Two spin-½ fermions on a ring with a barrier

Two spin-½ fermions (ħ = m = 1) move in the continuum on a ring of circumference 6, with −3 ≤ x ≤ 3, in the potential v(x) = 0.2χ[−0.25, 0.25], where χ is 1 on its interval and 0 elsewhere. They have the Rydberg-dressed repulsion w(r) = 0.5/[1 + (r/2)⁶] along the chord r = (6/π)|sin(πΔx/6)|. E is the lowest singlet without flux. What does a flux Φ of half a quantum do?

Bounds, including those on w and one-particle levels, are rounded outwards (lower ones down, upper ones up). Tabulated gaps come from the printed numbers.

The lowest one-particle levels are:
Φ | orbital | free wavenumber | energy to first order in v | certified at least
0 | 1 | 0 | 0 + 0.017 | 0.015
0 | 2, 3 | ±(1/3)π | 0.548 + 0.017 ± 0.016 | 0.549, 0.580
½ | 1, 2 | ±(1/6)π | 0.137 + 0.017 ± 0.016 | 0.137, 0.168
Dropping w gives E ≥ 2 × 0.015 = 0.030, and w ≥ w(6/π) ≥ 0.284 raises that to 0.314.

A preliminary trial state gives E ≤ 0.45. Bazley's inequality w ≥ P[P(w + c)⁻¹P]⁻¹P − c holds for any projection P and shift c > 0. If P keeps the orbital products with energy under the cutoff 0.45 + c, all others stay at or above 0.45, and a finite matrix gives the bound. For the orbitals (1,1) alone, ⟨w⟩ ≈ 0.422 would become 1/1.967 − 0.1 ≈ 0.408 at c = 0.1. The cutoff 0.55 keeps one singlet and gives 0.439. The final trial state's main configurations in the first eight orbitals have these uncertified weights.
orbitals | energy | in that matrix's lowest state | in the final trial state
(1,1) | 2 × 0.015 = 0.030 | 1.0000 | 0.9947
(2,2) | 2 × 0.549 = 1.098 | left out | 0.0028
(3,3) | 2 × 0.580 = 1.160 | left out | 0.0023
all others | – | under 0.0005 | 0.0002

Rayleigh–Ritz gives upper bounds, and gaps are relative to w's effect, 0.417.
c | cutoff | states | lower | upper | gap | time
0.1 | 0.55 | 1 | 0.439 | 0.453 | 3.4% | 30 ms
0.5 | 0.95 | 3 | 0.4453 | 0.4529 | 1.8% | 40 ms
3 | 3.45 | 12 | 0.44709 | 0.44730 | 0.050% | 40 ms
10 | 10.45 | 34 | 0.4471367 | 0.4471379 | 0.00029% | 40 ms
So 0.4471367 ≤ E ≤ 0.4471379. Even without w, the enclosures of the orbital energies would leave a gap of 7.8×10⁻⁷. The trial state has ⟨w⟩ ≈ 0.411 and largest natural occupations 1.9897, 0.0056, 0.0047, under 0.0001.

The same method encloses the other states.
state | bound without w | main orbitals and weight | lower | upper | minus E
lowest triplet at Φ = 0 | 0.564 | (1,2), over 99% | 0.9280943 | 0.9280954 | [0.4809564, 0.4809587]
lowest singlet at Φ = ½ | 0.274 | (1,1), 84% | 0.7072123 | 0.7072131 | [0.2600744, 0.2600764]
lowest triplet at Φ = ½ | 0.305 | (1,2), over 99% | 0.6705413 | 0.6705427 | [0.2234034, 0.2234060]
The flux raises the ground state by between 0.2234034 and 0.2234060. The ground state is a singlet at Φ = 0 and a triplet at Φ = ½.

Other repulsions give:
w | ground state at Φ = 0 | at Φ = ½ | shift
0.05/[1 + (r/2)⁶] | singlet [0.07286, 0.07287] | singlet [0.31930, 0.31931] | [0.24643, 0.24645]
0.125/[1 + (r/2)⁶] | singlet [0.13589, 0.13590] | singlet [0.38582, 0.38583] | [0.24992, 0.24994]
0.25/[1 + (r/2)⁶] | singlet [0.24036, 0.24038] | triplet [0.48884, 0.48885] | [0.24846, 0.24849]
0.75/[1 + (r/2)⁶] | singlet [0.65096, 0.65097] | triplet [0.85114, 0.85115] | [0.20017, 0.20019]